The spinless Salpeter equation for a particle of mass 1 in the soft-core Coulomb potential

In the continuum in three dimensions (ħ = c = 1), H = √(p² + 1) + V(r), with V = −0.4/√(r² + 4). Bound the lowest level E for ℓ = 0, 1 and 2. Gaps are relative to the binding energy below 1.

Bounds are rounded outwards (lower ones down, upper ones up). Gaps and other percentages come from the printed numbers.

Two local substitutes for the root give lower bounds. One is Herbst's inequality, which in the sector ℓ is |p| ≥ C/r with C = 2Γ(ℓ/2 + 1)²/Γ(ℓ/2 + ½)². It's applied after √(p² + 1) ≥ s|p| + √(1 − s²) for any s in [0, 1]. The other uses that the square root is operator monotone: for any φ(r), 1 + p² ≥ M = 1 + φ′ + (2ℓ + 2)φ/r − φ², so H ≥ V + √M if M ≥ 0. From above, the root lies below each tangent (1 + p² + μ²)/(2μ), which gives a Schrödinger operator, and Ritz's method can take it exactly in momentum space. All bounds are proved in interval arithmetic. Brackets show the gap to the best bound on the other side.

For ℓ = 0, where the binding energy is about 0.0493 (uncertified):
- With C = 2/π and s = 0.27, V + 0.27C/r ≥ −0.05651, with its minimum at r ≈ 2.3, and the mass adds about 0.96286, so E ≥ 0.9063 (90%).
- φ = 0.28r/√(4 + r²) gives M = 1 + 0.84/√(4 + r²) − 0.0784r²/(4 + r²) − 0.28r²/(4 + r²)^(3/2) and E ≥ 0.9471 (7.2%), tightest at r ≈ 4.5.
- φ = 0.18r/√(4 + r²) + 0.1188r/√(25 + r²) gives M = 1 + 0.54/√(4 + r²) + 0.3564/√(25 + r²) − 0.0324r²/(4 + r²) − 0.042768r²/√(100 + 29r² + r⁴) − 0.01411344r²/(25 + r²) − 0.18r²/(4 + r²)^(3/2) − 0.1188r²/(25 + r²)^(3/2) and E ≥ 0.95038 (0.60%), tightest at r ≈ 2.7 and 8.8.
- The best φ solves a Klein–Gordon problem: a validated node count shows 1 + p² ≥ max(0.950645 − V, 0)², so E ≥ 0.950645 (0.058%).
- The nonrelativistic tangent μ = 1 adds 1 to the level of p²/2 + V, at most −0.0483433, so E ≤ 0.951657 (2.1%).
- The tangent μ = 1.03 adds about 1.0004369 to the level of p²/2.06 + V, at most −0.0492014, so E ≤ 0.951236 (1.2%).
- The radial function e^(−0.25r) has ⟨V⟩ ≈ −0.0784252 and ⟨p²⟩ = 0.0625, so Jensen's inequality would put its kinetic term below 1.0307765. Its momentum density, ∝ p²/(p² + 0.0625)⁴, gives about 1.0297428, so E ≤ 0.951318 (1.4%).
- Polynomials of 4, 6 and 8 terms times e^(−0.5r) give E ≤ 0.95070425, 0.95067418 and 0.95067382 (1.4 s).
So 0.950645 ≤ E ≤ 0.95067382, a gap of 0.058%. The last Ritz step gained 1.2% of that.

For ℓ = 1, where the binding energy is about 0.0189 (uncertified):
- With C = π/2 and s = 0.23, V + 0.23C/r ≥ −0.00337, with its minimum at r ≈ 7.5, and the mass adds about 0.97319, so E ≥ 0.9698 (60%).
- φ = 0.192r/√(4 + r²) gives M = 1 + 0.96/√(4 + r²) − 0.036864r²/(4 + r²) − 0.192r²/(4 + r²)^(3/2) and E ≥ 0.98086 (1.3%), tightest at r ≈ 11.
- φ = 0.154r/√(4 + r²) + 0.03834r/√(25 + r²) gives M = 1 + 0.77/√(4 + r²) + 0.1917/√(25 + r²) − 0.023716r²/(4 + r²) − 0.01180872r²/√(100 + 29r² + r⁴) − 0.0014699556r²/(25 + r²) − 0.154r²/(4 + r²)^(3/2) − 0.03834r²/(25 + r²)^(3/2) and E ≥ 0.981086 (0.12%), tightest at r ≈ 4.7 and 14.
- The best φ gives E ≥ 0.9811052 (0.016%).
- The nonrelativistic tangent μ = 1 adds 1 to the level of p²/2 + V, at most −0.01860925, so E ≤ 0.9813908 (1.5%).
- The tangent μ = 1.017 adds about 1.00014208 to the level of p²/2.034 + V, at most −0.01888973, so E ≤ 0.9812524 (0.78%).
- The radial function r e^(−0.19r) has ⟨V⟩ ≈ −0.03657719 and ⟨p²⟩ = 0.0361, so Jensen's inequality would put its kinetic term below 1.01788998. Its momentum density, ∝ p⁴/(p² + 0.0361)⁶, gives about 1.01770592, so E ≤ 0.9811288 (0.12%).
- Polynomials of 4, 6 and 8 terms times r e^(−0.3r) give E ≤ 0.981116618, 0.981108296 and 0.981108243 (1.9 s).
So 0.9811052 ≤ E ≤ 0.981108243, a gap of 0.016%. The last Ritz step gained 1.7% of that.

For ℓ = 2, where the binding energy is about 0.00884 (uncertified):
- With C = 8/π and s = 0.16, V + 0.16C/r ≥ 0, with its minimum at r → ∞, and the mass adds about 0.987117, so E ≥ 0.98711 (46%).
- φ = 0.13278r/√(4 + r²) gives M = 1 + 0.92946/√(4 + r²) − 0.0176305284r²/(4 + r²) − 0.13278r²/(4 + r²)^(3/2) and E ≥ 0.991145 (0.22%), tightest at r ≈ 12 and ∞.
- φ = 0.1325r/√(4 + r²) + 0.0167r/(400 + r²) gives M = 1 + 0.9275/√(4 + r²) − 0.01755625r²/(4 + r²) − 0.1325r²/(4 + r²)^(3/2) + 0.1169/(400 + r²) − 0.0044255r²/((400 + r²)√(4 + r²)) − 0.03367889r²/(400 + r²)² and E ≥ 0.9911623 (0.025%), tightest at r ≈ 13 and 31.
- The best φ gives E ≥ 0.99116427 (0.0024%).
- The nonrelativistic tangent μ = 1 adds 1 to the level of p²/2 + V, at most −0.008770569, so E ≤ 0.99122944 (0.74%).
- The tangent μ = 1.0087 adds about 1.000037519 to the level of p²/2.0174 + V, at most −0.008844913, so E ≤ 0.99119261 (0.32%).
- The radial function r² e^(−0.13r) has ⟨V⟩ ≈ −0.017219500 and ⟨p²⟩ = 0.0169, so Jensen's inequality would put its kinetic term below 1.008414598. Its momentum density, ∝ p⁶/(p² + 0.0169)⁸, gives about 1.008387558, so E ≤ 0.99116806 (0.043%).
- Polynomials of 4, 6 and 8 terms times r² e^(−0.2r) give E ≤ 0.991170015, 0.991164524 and 0.991164480 (1.8 s).
So 0.99116427 ≤ E ≤ 0.991164480, a gap of 0.0024%. The last Ritz step gained 21% of that.

The step from ℓ = 0 to ℓ = 1 is therefore between 0.030431 and 0.030464.